Weighted clusters for the SU(4) Heisenberg model on the trellis lattice with the diagonals of its squares, J = (1, 1, 1, 1)

SU(4) spins, each with four colours, sit on the infinite trellis lattice with the diagonals of its squares. Its 2D cell has two sites (A1, A2), and A1(1,0) is A1 shifted by (1,0) cells. Each cell's seven bonds form four symmetry classes:
class 1, J₁ = 1: A1–A1(1,0), A2–A2(1,0) (making chains)
class 2, J₂ = 1: A1–A2(0,−1), A1–A2(1,−1) (making chains)
class 3, J₃ = 1: A1–A2 (making dimers)
class 4, J₄ = 1: A1–A2(1,0), A1–A2(−1,0) (diagonals, making chains)
H = Σ J Pᵢⱼ counts each bond once. Pᵢⱼ swaps two sites' colours. Bound the ground-state energy per site, e.

Bounds are rounded outwards (lower ones down, upper ones up), and a tiny safety margin can shift even round values. Gaps and percentages come from the printed numbers.

Let p₁, p₂, p₃, p₄ be the means of ⟨P⟩ over each class. Then e = p₁ + p₂ + 0.5 p₃ + p₄. The contents of Young diagrams with at most four rows show 2p₁ + 2p₂ + p₃ + 2p₄ ≥ −3 on a seven-arm star (A1, A2, A1(1,0), A1(−1,0), A2(1,0), A2(−1,0), A2(0,−1), A2(1,−1)). Multiplying by 0.5 gives e ≥ −1.5000.

Any state bounds e from above. These repeat a unit along the given cell vectors, perhaps with commuting or disjoint gates on top, so that interval arithmetic can evaluate them on the infinite lattice.
optimized unit | repeated by | e ≤
four unentangled spins | (2,0) (1,−1) | 10⁻⁶
two 8-site clusters | (4,0) (1,−2) | −1.0364
one 8-site cluster joined by four 2-site gates | (3,−1) (1,1) | −1.0364

For Anderson's cluster bound, spread one cell's total couplings, 2 for p₁, 2 for p₂, 1 for p₃ and 2 for p₄, over the matching terms in a cluster, to make an operator W. Averaged over its symmetry copies, ⟨W⟩ = 2e in the ground state, so e ≥ λ/2 for its lowest eigenvalue λ. The weights can be tuned, and other terms added with weights that cancel over equivalent places, since neither changes that average. These are four of 28 clusters tried with tuned weights, each the best trade-off of bound and simplicity in its size range, except III, picked as a weaker contrast:
I, a triangle with three of its ten neighbours: A1, A2, A2(1,0), A1(1,0), A1(0,1), A2(−1,0)
II, A1 with its seven neighbours: A1, A2, A1(1,0), A1(−1,0), A2(1,0), A2(−1,0), A2(0,−1), A2(1,−1)
III, a tetrahedron with two of its ten neighbours and two further sites: A1, A2, A1(1,0), A2(1,0), A1(0,1), A2(1,−1), A2(0,1), A1(1,−1)
IV, a class-3 bond with its eight neighbours: A1, A2, A1(1,0), A1(−1,0), A2(1,0), A2(−1,0), A1(0,1), A2(0,−1), A1(−1,1), A2(1,−1)

The table has certified lower bounds on e, with the number of free weights in brackets. The gap is from a row's best bound to the best trial state's energy, relative to 1.9114, that state's depth below the infinite-temperature energy 0.875.
cluster | sites | bonds by class | equal weights | tuned weights | added pair terms | added three-site terms | gap | seconds
I | 6 | 3+2+2+3 | −2.1953 | −2.0497 (6) | −2.0470 (7) | −2.0458 (14) | 53% | 0.4
II | 8 | 5+4+3+4 | −1.9437 | −1.5001 (5) | −1.5001 (7) | −1.5001 (18) | 24% | 1
III | 8 | 2+4+4+2 | −2.5220 | −2.4856 (1) | −2.3838 (2) | −2.3766 (4) | 70% | 0.8
IV | 10 | 6+8+3+4 | −1.7550 | −1.4976 (3) | −1.4945 (4) | not run | 24% | 7
On IV, tuned weights close 36% of the gap from −1.7550 and added pair terms 0.43%. The 6 sites of I beat the 8 of III by 0.3308.

Number the sites of II from 1 to 8. Each row's terms share its weight evenly.
for | terms | equal weight | mean in a ground state of that W | tuned weight
p₁ | 1–3, 1–4 | 0.8 | −0.323 | 2
p₁ | 2–5, 2–6 | 0.8 | −0.773 | 0
p₁ | 7–8 | 0.4 | −0.632 | 0
p₂ | 1–7, 1–8 | 1 | −0.886 | 2
p₂ | 3–8, 4–7 | 1 | −0.717 | 0
p₃ | 1–2 | 1/3 | 0.643 | 1
p₃ | 3–5, 4–6 | 2/3 | −0.966 | 0
p₄ | 1–5, 1–6 | 1 | −0.113 | 2
p₄ | 2–3, 2–4 | 1 | −0.613 | 0
Equal weights let p₃ be −0.966 on 3–5 but 0.643 on the equivalent 1–2. Tuning gives these two terms the weights 0 and 1.0, and both means become −0.532 in a mixture of the tuned W's lowest states. For the Young diagrams [3,2,2,1], [3,3,1,1], [4,2,1,1], [5,1,1,1], [2,2,2,2], W's lowest levels are −3.0000, −3.0000, −3.0000, −3.0000, −2.0000, and no other sector goes below the least of them. With these rounded weights, interval Cholesky factorization proves W ≥ −3.0001, so e ≥ −1.5001.

The best lower bound is the table's entry for IV with added pair terms, whose certificate isn't printed. So −1.4945 ≤ e ≤ −1.0364, which is 1.0364 to 1.4945 below the unentangled state's 0.
uncertified mean | optimum of cluster IV | best trial state | difference × coefficient in e
p₁ | −0.4935 | −0.3932 | 0.1003
p₂ | −0.3764 | 0.2500 | 0.6264
p₃ | −0.5511 | −1.0000 | −0.2245
p₄ | −0.3490 | −0.3932 | −0.0442
The last column adds up to 0.4580, which differs from cluster IV's gap of 0.4581 owing to rounding.

Retuning cluster II, without added terms, at other values of J₃ gives these bounds, beside its uncertified means:
J₃ | e ≥ | p₁ | p₂ | p₃ | p₄
0.25 | −1.4602 | −0.44 | −0.77 | 0.22 | −0.28
0.5 | −1.4462 | −0.44 | −0.71 | 0.001 | −0.30
0.75 | −1.4599 | −0.44 | −0.61 | −0.22 | −0.33
1.25 | −1.6046 | −0.42 | −0.26 | −0.85 | −0.40
1.5 | −1.7117 | −0.43 | −0.23 | −0.87 | −0.41
2 | −1.9330 | −0.44 | −0.17 | −0.90 | −0.42